Ground-space overlaps and the gap of an AKLT chain with biaxial anisotropy

On an infinite chain with the Cartesian spin-1 states |x⟩, |y⟩, |z⟩, Ω has amplitudes ⋯A(s₁)A(s₂)⋯, where
A(x) = [[0,1], [1,0]]
A(y) = [[0,2], [−2,0]]
A(z) = [[3,0], [0,−3]]
In H = Σhᵢ, each h projects 2 adjacent sites on the kernel of their density matrix in Ω. Bound the bulk gap Δ.

All bounds are rounded outwards (lower ones down, upper ones up). Percentages come from the printed bounds.

The entries of A(s₁)A(s₂) give the 2-site states that occur in Ω:
(1,1): |xx⟩ − 2|xy⟩ + 2|yx⟩ − 4|yy⟩ + 9|zz⟩
(1,2): −3|xz⟩ − 6|yz⟩ + 3|zx⟩ + 6|zy⟩
(2,1): 3|xz⟩ − 6|yz⟩ − 3|zx⟩ + 6|zy⟩
(2,2): |xx⟩ + 2|xy⟩ − 2|yx⟩ − 4|yy⟩ + 9|zz⟩
They span 4 of 9 dimensions. Products of length 2 span all 2×2 matrices and 3 sites have exactly 4 zero-energy states. So on any longer stretch those differ only by their end indices, and Ω is the infinite chain's only one.

Lower bounds. Let εₘ be the least nonzero level of m consecutive terms with open ends. Terms more than 1 apart commute, so their products are ≥ 0, and ‖h‖ ≤ 1. Squaring the block and adding its translates, as Knabe did, then gives Δ ≥ (mεₘ − 1)/(m − 1), which no length below makes positive. Gosset and Mozgunov's weights j(m + 1 − j) on the terms give (28/27)(ε₆ − 3/28) at m = 6. A semidefinite program also finds a γ for which H² − γH splits into positive m-term pieces and positive distant products, so Δ ≥ γ.
m | largest matrix | εₘ ≥ | Gosset–Mozgunov | unknowns in the program | γ | seconds
2 | 7 | 1/2 | none | 6 | none | 0.01
3 | 21 | 0.2982 | none | 78 | 0.00774 | 0.05
4 | 61 | 0.1991 | none | 780 | 0.0103 | 0.4
5 | 183 | 0.1434 | 0.000593 | 7260 | 0.01132 | 69
6 | 547 | 0.1091 | 0.00202 | – | not run | 1

The transfer map E(X) = ΣA(s)XA(s)ᵀ is [[9,5], [5,9]] on X₁₁,X₂₂ and [[−9,−3], [−3,−9]] on X₁₂,X₂₁. From (x + 12)(x + 6)(x − 4)(x − 14) = 0 its top eigenvalue is λ = 14, with left eigenvector L = diag(1, 1) and right R = diag(1, 1). The next in modulus is −12, so the correlation length is 6.49.

Inner products of n-site ground states are entries of Eⁿ, here block by block:
E²: [[106,90], [90,106]]; [[90,54], [54,90]]
E³: [[1404,1340], [1340,1404]]; [[−972,−756], [−756,−972]]
E⁴: [[19336,19080], [19080,19336]]; [[11016,9720], [9720,11016]]
They fix δ = ‖G_XY G_YZ − G_XYZ‖, where G projects on the zero-energy states of adjacent stretches X, Y, Z. Following Fannes, Nachtergaele and Werner, cover the chain by blocks XY of m terms, s = |X| = |Z| sites apart. Each is at least εₘ(1 − G), and those projectors add up to an operator with gap at least 1 − 2δ. Averaging over the s placements gives Δ ≥ (s/m)εₘ(1 − 2δ):
2+1+2 sites: δ ≤ 0.656, no bound
2+2+2 sites: δ ≤ 0.479, Δ ≥ (2/3)·0.2982·0.042 ≥ 0.00834
3+2+3 sites: δ ≤ 0.565, no bound
3+3+3 sites: δ ≤ 0.452, Δ ≥ (3/5)·0.1434·0.096 ≥ 0.00825
4+3+4 sites: δ ≤ 0.505, no bound
Nachtergaele's martingale method instead sorts an excitation by the leftmost site Z at which it leaves the ground space. If YZ has n sites and m terms, X is infinite and δ√n < 1, then Δ ≥ εₘ(1 − δ√n)²/m:
∞+2+1 sites: δ ≤ 0.488, δ√3 ≤ 0.846, Δ ≥ 1/2·0.154²/2 ≥ 0.00592
∞+3+1 sites: δ ≤ 0.386, δ√4 ≤ 0.772, Δ ≥ 0.2982·0.228²/3 ≥ 0.00516
∞+4+1 sites: δ ≤ 0.314, δ√5 ≤ 0.703, Δ ≥ 0.1991·0.297²/4 ≥ 0.00439
∞+5+1 sites: δ ≤ 0.26, δ√6 ≤ 0.637, Δ ≥ 0.1434·0.363²/5 ≥ 0.00377
∞+6+1 sites: δ ≤ 0.218, δ√7 ≤ 0.577, Δ ≥ 0.1091·0.423²/6 ≥ 0.00325

One site has density matrix [[1,0,0], [0,4,0], [0,0,9]]/14. A single mode Σₓe^(ikx)(Oₓ − ⟨O⟩)Ω is orthogonal to Ω, so Δ is at most its energy f/S, where f and S are the Fourier sums over all x of ⟨O₀†HOₓ⟩ and of the connected Cₓ = ⟨O₀†Oₓ⟩. Leaving out each O that repeats a bound:
O | ⟨O⟩ | C₀, C₁, C₂ | f | k | S | Δ ≤
|x⟩⟨x| | 1/14 | 13/196, 0, 0 | 367/4802 − (135/2401) cos k | 0 | 13/196 | 194/637
|x⟩⟨y| | 0 | 2/7, −1/49, −2/343 | 734/2401 − (342/2401) cos k | 0 | 8/35 | 5/7
|x⟩⟨z| | 0 | 9/14, −9/196, 27/1372 | 0.688 + (333/2401) cos k | π | 45/56 | 0.684
|y⟩⟨y| | 2/7 | 10/49, 0, 0 | 818/2401 − (162/2401) cos k | 0 | 10/49 | 328/245
|y⟩⟨z| | 0 | 9/14, −9/49, 54/343 | 0.767 + (144/2401) cos k | π | 45/14 | 0.220
|z⟩⟨x| | 0 | 1/14, −9/196, 27/1372 | 199/4802 − (75/2401) cos k | π | 13/56 | 0.314
|z⟩⟨y| | 0 | 2/7, −9/49, 54/343 | 398/2401 − (6/2401) cos k | π | 20/7 | 0.0589
|z⟩⟨z| | 9/14 | 45/196, 0, 0 | 1791/4802 − (207/2401) cos k | 0 | 45/196 | 306/245
Optimizing a plane wave of one tensor that replaces the A's on 1, 2, 3, 4, 5 sites (8, 24, 72, 216, 648 parameters, 2 s) gives Δ ≤ 0.01176, 0.01176, 0.01175, 0.01175, 0.01175 at k = π.

So 0.01132 ≤ Δ ≤ 0.01175, a width of 3.7% of the upper bound. Overlapping blocks reach 71% of the upper bound, and the martingale method 50%.